A Delsarte–Yudin test of a cyclic code of length 12 and dimension 5 over GF(3) as a ground state of −ln r on S²³

N = 243 classical particles lie on the unit sphere in ℝ²⁴, and r is the chord between two. The energy E sums −ln r over all 29403 pairs, and E₀ is its minimum. The candidate is the sequences of length 12 over GF(3) that obey the linear recurrence with characteristic polynomial z⁵ + z³ + z² + 1, with each symbol replaced by a vertex of an equilateral triangle centred at 0 and the whole vector normalized.

Bounds are rounded outwards (lower ones down, upper ones up). Unlike other decimals, differences from a bound (also as percentages) use its printed value.

Words that differ in w places have the inner product 1 − (1/8)w. The code is linear, and listing it gives each word's partners as 6 at w = 4, 36 at w = 6, 24 at w = 7, 108 at w = 8, 32 at w = 9, 24 at w = 10, 12 at w = 12.

With t = x·y = 1 − r²/2, a pair has f(t) = −½ ln(2 − 2t). The zonal polynomials of S²³ are P₁ = t, P₂ = (24t² − 1)/23, P₃ = (26t³ − 3t)/23, P₄ = (728t⁴ − 156t² + 3)/575, … Decimals are calculated from unrounded values, and then rounded.
t | partners n | f | P₂ | P₃ | P₄
−1/2 | 12 | −0.549306 | 5/23 | −7/92 | 19/1150
−1/4 | 24 | −0.458145 | 1/46 | 11/736 | −5/736
−1/8 | 32 | −0.405465 | −5/184 | 83/5888 | 379/294400
0 | 108 | −0.346574 | −1/23 | 0 | 3/575
1/8 | 24 | −0.279808 | −5/184 | −83/5888 | 379/294400
1/4 | 36 | −0.202733 | 1/46 | −11/736 | −5/736
1/2 | 6 | 0 | 5/23 | 7/92 | 19/1150
So E/N = ½ Σ n f = −41.0029. The candidate's structure factors S_k = 1 + Σ n P_k are S₁ = 0, S₂ = 0, S₃ = 351/736, S₄ = 56133/36800, so it's a 2-design. Any configuration's S_k are sums of squares, and for h = Σ c_k P_k,
2E/N = 243c₀ − h(1) + Σ n (f − h) + Σ_(k≥1) c_k S_k.
A bound needs h ≤ f and c₁, c₂, … ≥ 0.

In an ideal 3-design, the 242 partners would have Σt = −1, Σt² = 73/8, Σt³ = −1. Gauss quadrature puts them at the roots of 1744t² + 184t − 65, that is at −0.2529, 0.1474, with weights 91.6, 150.4. Let h touch f nearby. The divided differences of f at −1/4, −1/4, 1/5, 1/5 are
order 0: −0.458145, −0.458145, −0.235002, −0.235002
order 1: 0.4, 0.495875, 0.625
order 2: 0.213055, 0.286945
order 3: 0.164202
Newton's products expand as
t + 1/4 = 1/4 + P₁
(t + 1/4)² = 5/48 + (1/2) P₁ + (23/24) P₂
(t + 1/4)²(t − 1/5) = (81/1040) P₁ + (23/80) P₂ + (23/26) P₃
So h = −0.335952 + 0.519316 P₁ + 0.251385 P₂ + 0.145256 P₃. The slack f − h = (t + 1/4)²(t − 1/5)² f⁽⁴⁾(ξ)/24 is nonnegative, like every derivative of f. Hence E₀/N ≥ (243c₀ − h(1))/2 ≈ (243 × (−0.335952) − 0.580005)/2, and
−41.109 ≤ E₀/N ≤ −41.002.

These bounds differ by 0.107, which is 26% of the 0.411 saved over random positions. Of the slack, 15.4% comes from t = −1/2, 2.8% from t = −1/8, 15.8% from t = 0, 1.2% from t = 1/8, 1.7% from t = 1/4, 30.2% from t = 1/2 and 32.9% from S₃.

Lower degrees give −42.2 (degree 1, contacts at −0.004) and −41.48 (degree 2, contacts at −1, 0.034).